Which orbitals give the best lower bound from a few operators: 4 electrons in 5 orbitals of the molecule C[CH2][Na] with its C1–C2 bond stretched to 2.30 Å

The molecule C₂H₅Na (SMILES C[CH2][Na], with its heavy atoms numbered from the left), with its C1–C2 bond stretched from 1.53 to 2.30 Å. Bond lengths in Å: C2–Na 2.35. We keep 4 electrons in 5 atom-centred combinations of RHF/6-31G orbitals, and freeze the other 24. They are 1 = sp(C1→C2), 2 = sp(C2→C1), 3 = sp(C2→Na), 4 = s(Na), 5 = sp(Na).

Let a_p and b_p remove an up and a down electron from orbital p, and E_pq = a_p†a_q + b_p†b_q. Then H = Σ h_pq E_pq + ½ Σ (pq|rs) (E_pq E_rs − δ_qr E_ps) is defined by these rounded integrals, with h_pq = h_qp and (pq|rs) = (qp|rs) = (rs|pq). Any others are set to zero. That can drop small repulsion integrals, apart from their mean field, which we add to h. With that and the rounding, this H is only a model of the active space. Energies are in millihartree.
h11 = −1180, h22 = −1465, h33 = −1543, h44 = −742, h55 = −488, h12 = −114, h13 = −22, h14 = −39, h15 = 27, h23 = −94, h24 = −34, h25 = 24, h34 = −131, h35 = 64, h45 = −3
(11|11) = 636, (11|22) = 321, (11|33) = 251, (11|44) = 163, (11|55) = 109, (22|22) = 629, (22|33) = 527, (22|44) = 218, (22|55) = 132, (33|33) = 650, (33|44) = 247, (33|55) = 144, (44|44) = 230, (44|55) = 162, (55|55) = 202
(12|12) = 9, (23|23) = 54, (24|24) = 5, (34|34) = 8, (35|35) = 2, (45|45) = 12
(11|12) = −6, (11|13) = −4, (11|14) = 6, (11|15) = −7, (11|23) = 24, (11|24) = 19, (11|25) = −11, (11|34) = 6, (11|35) = −6, (11|45) = −13, (22|12) = −13, (22|14) = 6, (22|15) = −7, (22|23) = 31, (22|24) = 18, (22|25) = −8, (22|34) = 4, (22|35) = −13, (22|45) = −21, (33|12) = −18, (33|13) = 4, (33|14) = 3, (33|15) = −4, (33|23) = 13, (33|24) = 7, (33|25) = −6, (33|34) = 13, (33|35) = −19, (33|45) = −21, (44|13) = 2, (44|24) = −4, (44|34) = 16, (44|35) = −11, (44|45) = 2, (55|24) = −2, (55|25) = 2, (55|34) = 4, (55|35) = −3, (55|45) = 22
(12|14) = 2, (12|23) = 3, (12|34) = 2, (13|23) = −4, (14|23) = 3, (14|24) = 2, (23|24) = 5, (23|25) = −3, (24|25) = −2, (34|35) = −3, (34|45) = −2

E₀ is the lowest energy of this finite-basis H for 4 electrons with total spin 0. ⟨H⟩ is linear in the moments γ_pq = ⟨E_pq⟩ and Γ(pq|rs) = ⟨E_pq E_rs⟩ − δ_qr γ_ps, the spin-free one- and two-electron reduced density matrices (RDMs). As H is real, we can take the state to be real, with γ_pq = γ_qp and Γ(pq|rs) = Γ(rs|pq) = Γ(qp|sr). Minimizing ⟨H⟩ over all values of the moments that meet a chosen set of necessary conditions is a semidefinite program, and gives a lower bound (the variational 2-RDM method, or bootstrap).

Our operators are the excitations E_pq, the triplet excitations M_pq = √6 b_p†a_q, the singlet pairs S_pq = b_q a_p + b_p a_q, the triplet pairs T_pq = √6 a_q a_p, the hole pairs S† and T†, and c_p = √2 a_p and c†. The square roots only clear fractions. Averaging a state over all directions of its spin leaves γ and Γ unchanged, so we always do so, for trial states too. Then γ and Γ determine the averages of our operators' products. Normal ordering gives
⟨E_pq†E_rs⟩ = δ_pr γ_qs + Γ(qp|rs)
⟨M_pq†M_rs⟩ = 3δ_pr γ_qs − Γ(qp|rs) − 2Γ(qs|rp)
⟨S_pq†S_rs⟩ = Γ(pr|qs) + Γ(ps|qr)
For holes, add 2δ_pq w_rs + 2δ_rs w_pq − δ_ps w_rq − δ_rq w_ps to each Γ(pq|rs), where w = δ − γ.

The N-representability conditions that we impose are:
- Sum rules, two for the number of electrons and one for the total spin: Σ γ_pp = 4, Σ_r Γ(pq|rr) = 3γ_pq and Σ_r Γ(pr|rq) = 0.
- Box bounds: 0 ≤ γ_pp ≤ 2, 0 ≤ Γ(pp|qq) ≤ 4, and any other γ is within ±1 and Γ within ±2.
- ⟨A†A⟩ ≥ 0 for each single operator A above.
- The square O†O has ⟨O†O⟩ ≥ 0 for every real combination O of the operators in a chosen basis, so that their moment matrix ⟨A†B⟩ is positive semidefinite. It has a block for each type of operator, and the constant 1 counts as type E. Complete blocks give the P (S, T), Q (S†, T†) and G (E, M) conditions.

This H is small enough to diagonalize, so we do that first. To make a trial state, we take the main kets of the exact lowest state, and optimize and round their amplitudes. This trial state, which we don't normalize, gives an upper bound. In its kets, pq creates the singlet pair a_p†b_q† + a_q†b_p†, and pp creates a_p†b_p†.
ψ = 50|12 33⟩ + 44|11 33⟩ + 35|12 34⟩ + 23|22 33⟩ + 21|11 34⟩ + 19|22 34⟩ + 11|12 44⟩ + 7|22 44⟩ + 5|11 44⟩ − 5|15 33⟩ + 4|12 35⟩ − 4|14 33⟩ − 3|11 22⟩ + 3|14 23⟩ + 3|22 35⟩ − 3|25 33⟩ − 2|15 34⟩ − 2|25 34⟩ − |11 23⟩ + |11 35⟩ + |15 23⟩ − |24 33⟩
Its energy is U ≈ −3595.016, and its correlation energy, counted from the determinant of its most occupied natural orbitals, is 52. The orbitals hold 1.11, 0.89, 1.51, 0.48 and 0.01 electrons. By the gap we mean U minus the lower bound, and by a gain or loss a rise or fall of the lower bound. We also solve with complete blocks beforehand, and use that bound and E₀ to judge our progress and decide when to stop.

We start with these operators in the basis:
Complete blocks: S, T
The bound is then −3809.8.

A complete block is the same condition in any orbitals, but a few operators are not, and nor are the box bounds. We add up to 16 operators in these orbitals, and then start again in delocalized orbitals that span the same space. To set that budget, we made a first run in each set of orbitals, not shown here. Each could go past 11 operators while its gap was still large, but had to stop once it had 23 or more. They added 16 and 23 respectively. We took the smallest number, but at least 11. At each step we look for single operators or small groups that would rule out the current minimizer, and shortlist them, mainly by cheap estimates that use ψ. We try each candidate by solving again, and keep the one that raises the bound most per operator. Those that we show or work through are picked afterwards: the winner, and a sample that favours large gains and violations. Choices are made before rounding, and ties or very near ties are broken arbitrarily. Gains, losses and computed bounds follow from the rounded gaps, so a very small gain or loss shows as zero. Moments, matrix entries, weights and other diagnostics are each rounded from unrounded values, so they can disagree in the last digits, or show as zero when small. Numbers are computed in floating point unless they are called proved. Proved bounds are rounded outwards, and the windows between them come from the printed numbers, as do percentages. By the minimizer we mean the optimal moments, taken near their analytic centre if they aren't unique.

The dual solution is a certificate: it writes ⟨H⟩ as the bound plus nonnegative terms, such as weighted squares. A term's slack is its value in ψ, so the slacks add up to the gap and show where the bound, or ψ, falls short. In a tight certificate, an operator's square can therefore have a large weight only if the operator nearly annihilates ψ. A certificate's split into squares isn't unique, so squares that we quote in different places can come from different splits. If a square averages to −v at the minimizer, forcing it up to zero should raise the bound by about kv²/2, where k is its stiffness. A new operator often gains more than that, since it allows other squares too. One extra solve gives the stiffness of every square: 1/k = gᵀ(∇²Φ)⁻¹g, where g is the gradient of that average with respect to the independent moments, and Φ = −μ Σ log det is the interior-point solver's barrier, summed over the blocks and scalar inequalities, at the central path's point with μ = gap/200.

Step 1. The gap is 214.8. We try 22 candidates, and show 12.
Slack in each block or other part of the certificate, leaving out any that rounds to zero: single operators 51, S 123, T 41.
Terms with most slack, taking at most one from each block: the square of S33 + 0.48 S22 − 0.42 S24 − 0.42 S23 + … with weight 22 has 74; the square of M31 with weight 52 has 36; the square of T23 − 0.38 T13 − 0.27 T24 + 0.25 T12 + … with weight 51 has 27.
(a) The minimizer has Γ(14|43) = 0.29 (−0.03 in ψ; coefficient 0 in ⟨H⟩), Γ(13|44) = 0.44 (0.02 in ψ; coefficient 4 in ⟨H⟩, counting every term with this moment), Γ(13|31) = −0.54 (−0.81 in ψ; coefficient 0 in ⟨H⟩), γ11 = 1.02, γ44 = 0.77, Γ(11|33) = 1.80 and Γ(44|44) = 0.04. For O = M31 + 0.4 M44,
⟨O†O⟩ = [3γ11 − 2Γ(11|33) − Γ(13|31)] + 0.16[3γ44 − 3Γ(44|44)] − 0.8[Γ(13|44) + 2Γ(14|43)] = 0.00 + 0.35 − 0.82 = −0.47, against 0.94 in ψ.
Adding M31 and M44 would give the enlarged matrix the lowest eigenvalue −0.40, whose eigenvector's square has stiffness 300, which suggests a gain of 24. They gain 20.8.
(b) The minimizer has γ33 = 1.16 (1.51 in ψ) and Γ(14|23) = −0.49 (0.01 in ψ; coefficient 6 in ⟨H⟩). For A = M13, B = M23 and C = M42,
⟨A†A⟩ = 3γ33 − 2Γ(11|33) − Γ(13|31) = 0.43
⟨A†B⟩ = −2Γ(12|33) − Γ(13|32) = −2.04, ⟨B†B⟩ = 3γ33 − 2Γ(22|33) − Γ(23|32) = 2.12
⟨A†C⟩ = −Γ(13|24) − 2Γ(14|23) = 1.55, ⟨B†C⟩ = −3Γ(23|24) = 1.12, ⟨C†C⟩ = 3γ22 − 2Γ(22|44) − Γ(24|42) = 1.13
So O = A + 0.7B − 0.7C has ⟨O†O⟩ = −4.1, against 1.4 in ψ.
Adding M13, M23 and M42 would give eigenvalue −2.1 and stiffness 49, so we expect 108. They gain 46.3.
(c) The minimizer has Γ(11|24) = −0.55 (−0.03 in ψ; coefficient 38 in ⟨H⟩), Γ(33|33) = 0.33 (1.07 in ψ), Γ(11|11) = 0.04 (0.40 in ψ), γ33 = 1.16, Γ(24|33) = 0.26 and Γ(24|42) = −0.50. For O = E11 − 0.8 E33 + 0.7 E24,
⟨O†O⟩ = [γ11 + Γ(11|11)] + 0.64[γ33 + Γ(33|33)] + 0.49[γ44 + Γ(24|42)] − 1.6Γ(11|33) + 1.4Γ(11|24) − 1.12Γ(24|33) = 1.06 + 0.95 + 0.13 − 2.88 − 0.77 − 0.29 = −1.80, against 0.58 in ψ.
Adding E11, E24 and E33 would give eigenvalue −0.84 and stiffness 310, so we expect 109. They gain 79.5.
Gains from other candidates: E11, E21 and E33 → 76.3; E11, E23 and E33 → 81.5; E11, E32 and E33 → 87.5; E11 and E33 → 57.8; M13, M32 and M42 → 24.3; M21 and M31 → 24.2; M22 and M31 → 23.7; M24 and M31 → 20.8; S11†, S12† and S34† → 59.3.
We keep E11, E32 and E33. To see why E11 and E33 go together, note that E11|12 33⟩ = 0.5 E33|12 33⟩. So this ket of ψ is annihilated by E11 − 0.5 E33. Its square averages to 0.44 in ψ, against 1.5 for E11 alone. The new certificate has E33 in the square of E11 − 0.78 E33 + 0.19 E32, with weight 89.

Step 2. The gap is 127.3. We try 30 candidates, and show 8.
Terms with most slack: the square of E11 − 0.78 E33 + 0.19 E32 with weight 89 has 36; the square of S22 + 0.7 S11 + 0.57 S33 − 0.32 S24 + … with weight 16 has 35; the square of T23 − 0.77 T13 − 0.77 T14 + 0.46 T12 + … with weight 20 has 17.
The off-diagonal moments that lower the minimizer's energy most, relative to ψ, are γ23 = 0.24 (0.02 in ψ; coefficient −188 in ⟨H⟩), Γ(23|23) = −0.51 (−0.02 in ψ; coefficient 54 in ⟨H⟩) and Γ(22|24) = −0.20 (0.00 in ψ; coefficient 36 in ⟨H⟩).
add | lowest eigenvector of the enlarged matrix | eigenvalue −v | eigenvector's square in ψ | k | kv²/2 | gain
E15 | 0.8 E15 + 0.4 E32 + 0.4 E11 − 0.2 E33 | −0.056 | 0.064 | 320 | 0.5 | 1.1
E21 | 0.7 E11 − 0.7 E33 + 0.3 E21 + 0.2 E32 | −0.14 | 0.12 | 1100 | 11 | 13.2
E25 | 0.7 E11 − 0.5 E33 − 0.5 E25 + … | −0.027 | 0.16 | 320 | 0.1 | 0.2
E35 | 0.7 E35 + 0.6 E11 − 0.5 E33 + 0.04 E32 | −0.15 | 0.12 | 360 | 4.1 | 3.7
E51 | 0.8 E11 − 0.6 E33 − 0.1 E51 + 0.1 E32 | −0.015 | 0.25 | 3000 | 0.3 | 0.8
M23, M31, M41 | 0.7 M31 − 0.5 M23 + 0.4 M41 | −1.9 | 0.90 | 34 | 61 | 15.7
M24, M31 | 0.7 M24 − 0.7 M31 | −1.1 | 0.74 | 41 | 25 | 11.6
S12†, S22†, S33† | 0.7 S33† + 0.5 S22† + 0.5 S12† | −1.4 | 0.08 | 61 | 60 | 21.4
We keep E21, which moves an electron from sp(C1→C2) to sp(C2→C1).

Step 3. The gap is 114.1. We try 28 candidates, and show 7.
(a) The minimizer has Γ(11|22) = 1.11 (0.70 in ψ) and Γ(22|33) = 0.68 (1.29 in ψ). For A = E11, B = E22, C = E21 and D = E33,
⟨A†A⟩ = γ11 + Γ(11|11) = 1.24
⟨A†B⟩ = Γ(11|22) = 1.11, ⟨B†B⟩ = γ22 + Γ(22|22) = 1.22
⟨A†C⟩ = Γ(11|12) = 0.38, ⟨B†C⟩ = γ12 + Γ(12|22) = 1.26, ⟨C†C⟩ = γ11 + Γ(12|21) = 1.72
⟨A†D⟩ = Γ(11|33) = 1.49, ⟨B†D⟩ = Γ(22|33) = 0.68, ⟨C†D⟩ = Γ(12|33) = 0.93, ⟨D†D⟩ = γ33 + Γ(33|33) = 1.96
So O = A − 0.9B + 0.6C − 0.6D has ⟨O†O⟩ = −1.1, against 0.36 in ψ.
Adding E22 would give eigenvalue −0.43 and stiffness 230, so we expect 21. It gains 31.9.
(b) The minimizer has Γ(14|23) = −0.68 (0.01 in ψ; coefficient 6 in ⟨H⟩) and Γ(13|24) = −0.66 (0.02 in ψ; coefficient 0 in ⟨H⟩). For A = M24, B = M31 and C = M13,
⟨A†A⟩ = 3γ44 − 2Γ(22|44) − Γ(24|42) = 0.79
⟨A†B⟩ = −Γ(13|24) − 2Γ(14|23) = 2.01, ⟨B†B⟩ = 3γ11 − 2Γ(11|33) − Γ(13|31) = 0.95
⟨A†C⟩ = −2Γ(12|43) − Γ(13|42) = −0.78, ⟨B†C⟩ = −3Γ(13|13) = 1.02, ⟨C†C⟩ = 3γ33 − 2Γ(11|33) − Γ(13|31) = 1.38
So O = A − B + 0.6C has ⟨O†O⟩ = −3.9, against 1.0 in ψ.
Adding M13, M24 and M31 would give eigenvalue −1.7 and stiffness 40, so we expect 58. They gain 14.3.
Gains from other candidates: E12 → 6.0; E13, E23 and E42 → 26.7; E13 and E24 → 19.4; E14 → 4.2; E45 → 3.1.
We keep E22, which counts the electrons in sp(C2→C1). The operator E22 − 0.9 E21 takes an electron from the antibonding combination of sp(C2→C1) and sp(C1→C2), φ2 − 0.9φ1 (where φ_p is orbital p), which holds only 0.11 electrons. So its square averages to only 0.30 in ψ, against 1.1 for E22 alone. The new certificate has E22 in the square of E11 − 0.78 E33 + 0.69 E21 − 0.59 E22 + …, with weight 75, and its cross terms with E22 supply −61 of the coefficient −228 of γ12 in ⟨H⟩.

Step 4. The gap is 82.2. We try 26 candidates, and show 8.
Terms with most slack: the square of S22 + 0.66 S23 + 0.45 S33 + 0.17 S44 + … with weight 34 has 33; the square of E11 − 0.8 E33 + 0.68 E21 − 0.56 E22 + … with weight 78 has 21; the square of T12 − 0.4 T14 − 0.28 T15 − 0.23 T13 + … with weight 45 has 9.
Off the diagonal, the energy is lowered most by γ23 = 0.34 (0.02 in ψ; coefficient −188 in ⟨H⟩), Γ(23|23) = −0.51 (−0.02 in ψ; coefficient 54 in ⟨H⟩) and Γ(22|45) = 0.32 (0.05 in ψ; coefficient −42 in ⟨H⟩).
add | eigenvector | −v | in ψ | k | kv²/2 | gain
1 | 0.6 E32 + 0.5 E22 + 0.1 E11 − 0.6 + … | −0.13 | 0.10 | 1000 | 8.5 | 12.0
E12 | 0.7 E11 − 0.4 E32 − 0.4 E12 − 0.3 E22 + … | −0.12 | 0.041 | 770 | 5.5 | 14.5
E13 | 0.7 E32 + 0.5 E13 + 0.3 E22 − 0.2 E11 + … | −0.40 | 0.39 | 110 | 8.8 | 5.7
E13, E44 | 0.7 E32 − 0.5 E44 + 0.5 E13 + 0.3 E22 + … | −0.75 | 0.32 | 95 | 27 | 17.7
E15 | 0.7 E15 + 0.6 E32 + 0.4 E22 − 0.2 E33 + … | −0.16 | 0.11 | 180 | 2.3 | 2.3
E44 | 0.7 E32 − 0.6 E44 + 0.4 E22 − 0.2 E33 + … | −0.37 | 0.15 | 160 | 11 | 9.1
E45 | 0.7 E45 − 0.6 E32 − 0.4 E22 + 0.2 E11 + … | −0.25 | 0.093 | 250 | 7.8 | 7.9
S12†, S22†, S33† | 0.7 S33† + 0.5 S12† + 0.5 S22† | −1.3 | 0.09 | 49 | 41 | 16.0
We keep E12, which moves an electron from sp(C2→C1) to sp(C1→C2). The operator E12 − 0.9 E11 takes an electron from the antibonding combination of sp(C2→C1) and sp(C1→C2), φ2 − 0.9φ1, which holds only 0.11 electrons. So its square averages to only 0.28 in ψ, against 1.6 for E12 alone. The new certificate has E12 in the square of E11 − 0.5 E33 + 0.47 E21 − 0.38 E12 + …, with weight 133, and its cross terms with E12 supply −101 of the coefficient −228 of γ12 in ⟨H⟩.

In tables, O combines the new operators, and perhaps some already in the basis, so that its square has a negative average at the minimizer.

Steps 5 to 13, showing only what we keep:
step | gap | add | O | ⟨O†O⟩ | in ψ | gain
5 | 67.7 | 1 | E32 + 0.9 E22 + 0.5 E12 − 1.3 | −0.55 | 0.21 | 13.8
6 | 53.9 | E24 | E32 + 0.9 E24 | −0.26 | 0.42 | 10.8
7 | 43.1 | E42 | E32 + 0.7 E24 + 0.5 E42 | −0.18 | 0.15 | 6.9
8 | 36.2 | E43 | E11 − 0.8 E33 + 0.5 E21 − 0.4 E43 | −0.19 | 0.11 | 7.2
9 | 28.95 | E54 | E11 − E22 − 0.7 E12 + 0.6 E54 + 0.5 E21 | −0.16 | 0.19 | 2.70
10 | 26.25 | E13, E23 | E32 + 0.7 E23 + 0.6 E13 + 0.5 E42 | −0.51 | 0.12 | 4.77
11 | 21.48 | E31 | E31 − 0.8 E32 − 0.6 E13 − 0.6 E23 | −0.28 | 0.14 | 3.97
12 | 17.51 | E34 | E33 − 0.8 E34 − 0.6 E11 − 0.2 E21 | −0.094 | 0.042 | 5.26
13 | 12.25 | E51 | E11 − 0.86 E33 + 0.5 E21 − 0.32 E43 − 0.15 E51 | −0.011 | 0.10 | 1.07

With 16 operators added, the bound is −3606.20 and the gap is 11.18.

The sum-of-squares certificate for the conditions that we chose, rounded to rational numbers and verified in exact arithmetic, proves E₀ ≥ −3606.20. These are some of its main squares:
weight | operator | slack
183 | E11 + 0.33 E21 − 0.29 E12 − 0.65 + … | 2.4
127 | E33 + 0.58 E22 − 0.54 E34 − 1.61 + … | 1.2
71 | E22 + 0.45 E12 + 0.35 E32 − 1.02 + … | 1.1
The operator E33 − 1.8 E34 takes an electron from the antibonding combination of sp(C2→Na) and s(Na), φ3 − 1.8φ4, which holds only 0.04 electrons. So its square averages to only 0.21 in ψ, against 2.6 for E33 alone.

With the trial state, we have proved −3606.20 ≤ E₀ ≤ −3595.01, a window of 11.19, or 22% of ψ's correlation energy. Our earlier diagonalization gave E₀ ≈ −3595.57, so the lower bound is off by 10.63 and the upper by 0.56.

Now take delocalized orbitals. In terms of the first set of orbitals χ, they are:
1 = σ(C1–C2) + σ(C2–Na) ≈ 0.49χ1 + 0.39χ2 + 0.71χ3 + 0.33χ4
2 = σ(C1–C2) − σ(C2–Na) ≈ 0.60χ1 + 0.49χ2 − 0.56χ3 − 0.28χ4 − 0.05χ5
3 = sp(Na) − σ*(C2–Na) ≈ 0.06χ1 − 0.19χ3 + 0.38χ4 + 0.90χ5
4 = sp(Na) + σ*(C2–Na) ≈ −0.15χ1 + 0.21χ2 + 0.37χ3 − 0.79χ4 + 0.41χ5
5 = σ*(C1–C2) ≈ 0.61χ1 − 0.75χ2 + 0.10χ3 − 0.22χ4 + 0.10χ5
The integrals are rounded afresh, so E₀ may change a little:
h11 = −1555, h22 = −1344, h33 = −567, h44 = −754, h55 = −1193, h12 = 23, h13 = 99, h14 = −169, h15 = 103, h23 = −111, h24 = 91, h25 = 123, h34 = 134, h35 = 28, h45 = 154
(11|11) = 477, (11|22) = 393, (11|33) = 154, (11|44) = 267, (11|55) = 424, (22|22) = 387, (22|33) = 146, (22|44) = 238, (22|55) = 403, (33|33) = 222, (33|44) = 157, (33|55) = 137, (44|44) = 209, (44|55) = 240, (55|55) = 477
(12|12) = 94, (13|13) = 10, (14|14) = 44, (15|15) = 64, (23|23) = 10, (24|24) = 20, (25|25) = 104, (34|34) = 13, (35|35) = 3, (45|45) = 20
(11|12) = −23, (11|13) = −45, (11|14) = 77, (11|15) = −46, (11|23) = 44, (11|24) = −41, (11|25) = −36, (11|34) = −46, (11|35) = −5, (11|45) = −55, (22|13) = −30, (22|14) = 42, (22|15) = 4, (22|23) = 41, (22|24) = −36, (22|25) = −26, (22|34) = −36, (22|35) = −9, (22|45) = −40, (33|12) = −22, (33|13) = 4, (33|15) = −9, (33|23) = −10, (33|24) = 7, (33|25) = −11, (33|35) = −2, (33|45) = 5, (44|12) = −33, (44|13) = −17, (44|14) = 28, (44|15) = −25, (44|23) = 15, (44|24) = −3, (44|25) = −32, (44|34) = −25, (44|35) = −7, (44|45) = −13, (55|12) = 32, (55|13) = −32, (55|14) = 58, (55|15) = −14, (55|23) = 44, (55|24) = −44, (55|25) = −26, (55|34) = −36, (55|35) = −6, (55|45) = −64
(12|13) = 17, (12|14) = −28, (12|15) = 26, (12|23) = −6, (12|24) = −7, (12|25) = 65, (12|34) = 9, (12|35) = 10, (12|45) = −19, (13|14) = −18, (13|15) = 10, (13|23) = −9, (13|24) = 7, (13|25) = 17, (13|34) = 5, (13|35) = 2, (13|45) = 5, (14|15) = −31, (14|23) = 14, (14|24) = −15, (14|25) = −38, (14|34) = −8, (14|35) = −2, (14|45) = −14, (15|24) = −8, (15|25) = 50, (15|34) = 6, (15|35) = 2, (15|45) = 9, (23|24) = −10, (23|25) = −11, (23|34) = −5, (23|35) = −2, (23|45) = −7, (24|25) = −5, (24|34) = 3, (24|45) = 9, (25|34) = 6, (25|35) = 14, (25|45) = −8, (34|35) = 3, (34|45) = 4, (35|45) = −3

As before, we first diagonalize H, solve with complete blocks, and make a trial state:
ψ = 100|11 22⟩ − 16|11 55⟩ + 8|12 55⟩ − 7|22 55⟩ − 6|22 44⟩ − 5|11 23⟩ + 5|22 45⟩ + 4|11 24⟩ + 4|13 22⟩ − 3|11 33⟩ + 3|11 35⟩ − 3|11 44⟩ − 3|12 45⟩ − 3|15 22⟩ + 3|22 34⟩ − 2|11 25⟩ + 2|11 34⟩ − 2|12 33⟩ − 2|12 44⟩ − 2|13 25⟩ + 2|14 25⟩ − 2|22 33⟩ − 2|22 35⟩ + 2|44 55⟩ + |12 34⟩ − |13 55⟩ − |14 23⟩ + |14 55⟩ + |23 55⟩ − |34 55⟩
Its energy is U ≈ −3596.630, and its correlation energy, counted from its first ket, is 47. The orbitals hold 1.94, 1.91, 0.02, 0.03 and 0.10 electrons.

With the same starting basis, the bound is −4025.

Steps 1 and 2, showing only what we keep:
step | gap | add | O | ⟨O†O⟩ | in ψ | gain
1 | 428 | S11†, S22† | S11† + S22† | −6.0 | 0.28 | 142
2 | 286.2 | S12† | S12† − 0.9 S11† | −2.5 | 0.04 | 55.8

Step 3. The gap is 230.4. We try 23 candidates, and show 7.
Terms with most slack: the square of S15 − 0.81 S25 − 0.59 S11 + 0.59 S24 + … with weight 31 has 89; the square of T45 − 0.74 T25 − 0.65 T35 − 0.62 T12 + … with weight 22 has 51.
(a) The minimizer has Γ(12|14) = 0.49 (0.01 in ψ; coefficient −56 in ⟨H⟩), γ11 = 1.72, γ22 = 1.42, γ44 = 0.26, Γ(11|11) = 1.72, Γ(22|44) = 0.24 and Γ(24|42) = 0.12. For O = S11† − 0.9 S24†,
⟨O†O⟩ = [4 − 4γ11 + 2Γ(11|11)] + 0.81[2 − γ22 − γ44 + Γ(22|44) + Γ(24|42)] − 3.6Γ(12|14) = 0.56 + 0.55 − 1.76 = −0.65, against 0.10 in ψ.
Adding S24† would give eigenvalue −0.54 and stiffness 110, so we expect 16. It gains 11.7.
(b) The minimizer has Γ(22|22) = 1.14 (1.88 in ψ) and Γ(12|12) = −0.29 (0.03 in ψ; coefficient 94 in ⟨H⟩). For A = S11†, B = S22† and C = S35†,
⟨A†A⟩ = 4 − 4γ11 + 2Γ(11|11) = 0.565
⟨A†B⟩ = 2Γ(12|12) = −0.586, ⟨B†B⟩ = 4 − 4γ22 + 2Γ(22|22) = 0.61
⟨A†C⟩ = 2Γ(13|15) = −0.43, ⟨B†C⟩ = 2Γ(23|25) = 0.10, ⟨C†C⟩ = 2 − γ33 − γ55 + Γ(33|55) + Γ(35|53) = 1.45
So O = A + 0.9B + 0.2C has ⟨O†O⟩ = −0.074, against 0.33 in ψ.
Adding S35† would give eigenvalue −0.042 and stiffness 390, so we expect 0.3. It gains 0.8.
(c) The minimizer has Γ(12|14) = 0.49 (0.01 in ψ; coefficient −56 in ⟨H⟩) and Γ(12|13) = −0.41 (−0.01 in ψ; coefficient 34 in ⟨H⟩). For A = M21, B = M14 and C = M13,
⟨A†A⟩ = 3γ11 − 2Γ(11|22) − Γ(12|21) = 1.45
⟨A†B⟩ = −3Γ(12|14) = −1.47, ⟨B†B⟩ = 3γ44 − 2Γ(11|44) − Γ(14|41) = 0.54
⟨A†C⟩ = −3Γ(12|13) = 1.22, ⟨B†C⟩ = 3γ34 − 2Γ(11|34) − Γ(13|41) = −0.38, ⟨C†C⟩ = 3γ33 − 2Γ(11|33) − Γ(13|31) = 0.26
So O = A + 0.9B − 0.8C has ⟨O†O⟩ = −2.0, against 0.19 in ψ.
Adding M13, M14 and M21 would give eigenvalue −0.82 and stiffness 38, so we expect 13. They gain 9.1.
Gains from other candidates: E14, E21 and E52 → 27.8; S15† → 16.5; S25† → 34.9; S55† → 9.8.
We keep S25†. Since S25† puts an electron into the nearly full orbital 2, it nearly annihilates ψ, and its square averages to only 0.030 there. The new certificate has S25† in the square of S12† + 0.72 S25† + 0.27 S11† + 0.26 S22†, with weight 58, and its cross terms with S25† supply 83 of the coefficient 130 of Γ(12|25) in ⟨H⟩.

Step 4. The gap is 195.5. We try 22 candidates, and show 11.
Slack by part: S 127, S† 8, T 61.
(a) The minimizer has Γ(12|52) = −0.38 (−0.01 in ψ; coefficient 130 in ⟨H⟩), Γ(22|22) = 1.07 (1.88 in ψ), γ11 = 1.75, γ22 = 1.34, γ55 = 0.34, Γ(11|55) = 0.36 and Γ(15|51) = −0.08. For O = S15† + 0.7 S22†,
⟨O†O⟩ = [2 − γ11 − γ55 + Γ(11|55) + Γ(15|51)] + 0.49[4 − 4γ22 + 2Γ(22|22)] + 2.8Γ(12|52) = 0.19 + 0.38 − 1.06 = −0.49, against 0.047 in ψ.
Adding S15† would give eigenvalue −0.50 and stiffness 170, so we expect 21. It gains 27.7.
(b) The minimizer has Γ(12|41) = 0.38 (−0.06 in ψ; coefficient −56 in ⟨H⟩), Γ(12|14) = 0.41 (0.01 in ψ; coefficient −56 in ⟨H⟩), γ24 = −0.22, γ44 = 0.27, Γ(12|12) = −0.25, Γ(12|21) = −1.30 and Γ(14|41) = −0.24. For O = E14 − 0.8 E12 − 0.7 E21,
⟨O†O⟩ = [γ44 + Γ(14|41)] + 0.64[γ22 + Γ(12|21)] + 0.49[γ11 + Γ(12|21)] − 1.6[γ24 + Γ(12|41)] − 1.4Γ(12|14) + 1.12Γ(12|12) = 0.03 + 0.03 + 0.22 − 0.26 − 0.57 − 0.28 = −0.83, against 0.13 in ψ.
Adding E12, E14 and E21 would give eigenvalue −0.39 and stiffness 240, so we expect 18. They gain 17.5.
(c) The minimizer has Γ(11|22) = 2.53 (3.73 in ψ) and Γ(12|41) = 0.38 (−0.06 in ψ; coefficient −56 in ⟨H⟩). For A = S14† and B = S12†,
⟨A†A⟩ = 2 − γ11 − γ44 + Γ(11|44) + Γ(14|41) = 0.00
⟨A†B⟩ = −γ24 + Γ(11|24) + Γ(12|41) = 0.37, ⟨B†B⟩ = 2 − γ11 − γ22 + Γ(11|22) + Γ(12|21) = 0.14
So O = A − 0.8B has ⟨O†O⟩ = −0.50, against 0.062 in ψ.
Adding S14† would give eigenvalue −0.51 and stiffness 180, so we expect 23. It gains 22.5.
Gains from other candidates: E12 and E25 → 8.4; E12, E25 and E41 → 21.4; E14, E21 and E52 → 19.0; M12 and M25 → 10.5; S13† → 16.7; S13† and S14† → 37.4; S33† → 2.6; S45† → 8.4.
We keep S15†. Since S15† puts an electron into the nearly full orbital 1, it nearly annihilates ψ, and its square averages to only 0.026 there. The new certificate has S15† in the square of S15† + 0.36 S25† + 0.35 S22† + 0.21 S12† + …, with weight 94, and its cross terms with S15† supply all of the coefficient 130 of Γ(12|52) in ⟨H⟩.

Step 5. The gap is 167.8. We try 22 candidates, and show 7.
Terms with most slack: the square of T45 − 0.79 T25 + 0.73 T15 − 0.62 T12 + … with weight 21 has 52; the square of S11 + 0.95 S55 − 0.85 S45 − 0.78 S24 + … with weight 16 has 43.
Off the diagonal, the energy is lowered most by γ34 = −0.29 (−0.02 in ψ; coefficient 268 in ⟨H⟩), γ14 = 0.17 (0.00 in ψ; coefficient −338 in ⟨H⟩), Γ(12|25) = −0.38 (0.04 in ψ; coefficient 130 in ⟨H⟩) and γ24 = −0.20 (0.07 in ψ; coefficient 182 in ⟨H⟩).
add | eigenvector | −v | in ψ | k | kv²/2 | gain
E12, E13, E21 | 0.6 E12 + 0.6 E13 + 0.5 E21 | −0.52 | 0.068 | 160 | 22 | 20.4
E12, E14, E21 | 0.6 E12 − 0.6 E14 + 0.5 E21 | −0.42 | 0.067 | 230 | 20 | 20.5
M12, M13, M43 | 0.8 M13 − 0.6 M12 + 0.3 M43 | −0.77 | 0.049 | 34 | 10 | 8.9
M13, M21 | 0.9 M13 − 0.5 M21 | −0.72 | 0.041 | 19 | 4.9 | 4.7
S13† | 0.6 S13† + 0.6 S12† − 0.4 S11† − 0.3 S22† + … | −0.65 | 0.040 | 200 | 42 | 21.4
S14† | 0.7 S14† − 0.5 S12† + 0.4 S11† − 0.3 S15† + … | −0.57 | 0.028 | 180 | 29 | 29.5
S23† | 0.8 S11† + 0.6 S23† + 0.2 S22† + 0.1 S25† + … | −0.48 | 0.074 | 46 | 5.3 | 5.8
We keep S14†.

Step 6. The gap is 138.3. We try 23 candidates, and show 8.
(a) The minimizer has Γ(11|22) = 2.75 (3.73 in ψ) and Γ(12|31) = −0.26 (0.08 in ψ; coefficient 34 in ⟨H⟩). For A = S12† and B = S13†,
⟨A†A⟩ = 2 − γ11 − γ22 + Γ(11|22) + Γ(12|21) = 0.08
⟨A†B⟩ = −γ23 + Γ(11|23) + Γ(12|31) = −0.60, ⟨B†B⟩ = 2 − γ11 − γ33 + Γ(11|33) + Γ(13|31) = 0.38
So O = A + 0.8B has ⟨O†O⟩ = −0.64, against 0.073 in ψ.
Adding S13† would give eigenvalue −0.54 and stiffness 93, so we expect 14. It gains 13.5.
(b) The minimizer has Γ(12|12) = −0.260 (0.03 in ψ; coefficient 94 in ⟨H⟩), Γ(22|22) = 1.37 (1.88 in ψ), Γ(11|11) = 1.58 (1.91 in ψ), γ11 = 1.675, γ22 = 1.494, γ55 = 0.30, Γ(15|15) = −0.19, Γ(25|25) = −0.48 and Γ(55|55) = 0.30. For O = S11† + 0.9 S22† + 0.4 S55†,
⟨O†O⟩ = [4 − 4γ11 + 2Γ(11|11)] + 0.81[4 − 4γ22 + 2Γ(22|22)] + 0.16[4 − 4γ55 + 2Γ(55|55)] + 3.6Γ(12|12) + 1.6Γ(15|15) + 1.44Γ(25|25) = 0.46 + 0.62 + 0.54 − 0.94 − 0.30 − 0.69 = −0.31, against 0.21 in ψ.
Adding S55† would give eigenvalue −0.31 and stiffness 200, so we expect 10. It gains 14.5.
(c) The minimizer has Γ(12|13) = −0.48 (−0.01 in ψ; coefficient 34 in ⟨H⟩), Γ(12|31) = −0.26 (0.08 in ψ; coefficient 34 in ⟨H⟩), γ23 = −0.02, γ33 = 0.39, Γ(12|21) = −1.49 and Γ(13|31) = −0.11. For O = E12 + E21 + 0.9 E13,
⟨O†O⟩ = [γ22 + Γ(12|21)] + [γ11 + Γ(12|21)] + 0.81[γ33 + Γ(13|31)] + 2Γ(12|12) + 1.8[γ23 + Γ(12|31)] + 1.8Γ(12|13) = 0.00 + 0.19 + 0.23 − 0.52 − 0.50 − 0.86 = −1.46, against 0.21 in ψ.
Adding E12, E13 and E21 would give eigenvalue −0.53 and stiffness 120, so we expect 17. They gain 19.4.
Gains from other candidates: E12, E21 and E31 → 12.2; E13, E21 and E25 → 7.7; E14, E21 and E52 → 12.1; S23† → 4.9; S33† → 4.5.
We keep S55†, which puts a singlet pair into σ*(C1–C2). Note that S22†|11 55⟩ = S55†|11 22⟩. These kets have amplitudes −16 and 100 in ψ, so they cancel in S22† + 0.16 S55†. Its square averages to 0.019 in ψ, against 0.11 for S22† alone. The new certificate has S55† in the square of S12† + 0.84 S22† + 0.82 S25† + 0.29 S55† + …, with weight 27, and its cross terms with S55† supply 27 of the coefficient 104 of Γ(25|25) in ⟨H⟩.

Steps 7 to 11, showing only what we keep:
step | gap | add | O | ⟨O†O⟩ | in ψ | gain
7 | 123.8 | S13† | S12† + 0.8 S13† | −0.42 | 0.073 | 11.8
8 | 112.0 | E12, E14, E21, E52 | E12 − E14 + E21 + 0.5 E52 | −1.4 | 0.59 | 23.8
9 | 88.2 | E25, E31 | E25 + 0.7 E12 + 0.5 E31 | −0.41 | 0.50 | 29.7
10 | 58.5 | E41 | E25 − 0.8 E14 + 0.3 E31 − 0.3 E41 + 0.3 E52 | −0.20 | 0.23 | 9.2
11 | 49.3 | E15 | E15 + 0.8 E12 + 0.5 E21 + 0.2 E52 | −0.14 | 0.14 | 9.8

With 16 operators added, the bound is −3636.1 and the gap is 39.5.

The sum-of-squares certificate for the conditions that we chose, rounded to rational numbers and verified in exact arithmetic, proves E₀ ≥ −3636.2. These are some of its main squares:
weight | operator | slack
91 | S45 + 0.18 S44 − 0.17 S14 − 0.13 S25 + … | 2.3
84 | E25 + 0.66 E12 + 0.57 E15 + 0.43 E21 + … | 15.1
38 | T25 + 0.42 T15 + 0.36 T23 + 0.22 T24 + … | 0.7

With the trial state, we have proved −3636.2 ≤ E₀ ≤ −3596.6, a window of 39.6, or 84% of ψ's correlation energy. Our earlier diagonalization gave E₀ ≈ −3598.5, so the lower bound is off by 37.7 and the upper by 1.9.

Each set of orbitals has its own trial state, and complete blocks would leave them gaps of 3.88 and 5.30. So to compare them, we give how far each gap is above that:
operators added, at most | atom-centred orbitals | delocalized orbitals
0 | 210.9 | 423
3 | 123.4 | 225.1
6 | 63.8 | 133.0
10 | 25.07 | 106.7
13 | 17.60 | 82.9
16 | 7.30 | 34.2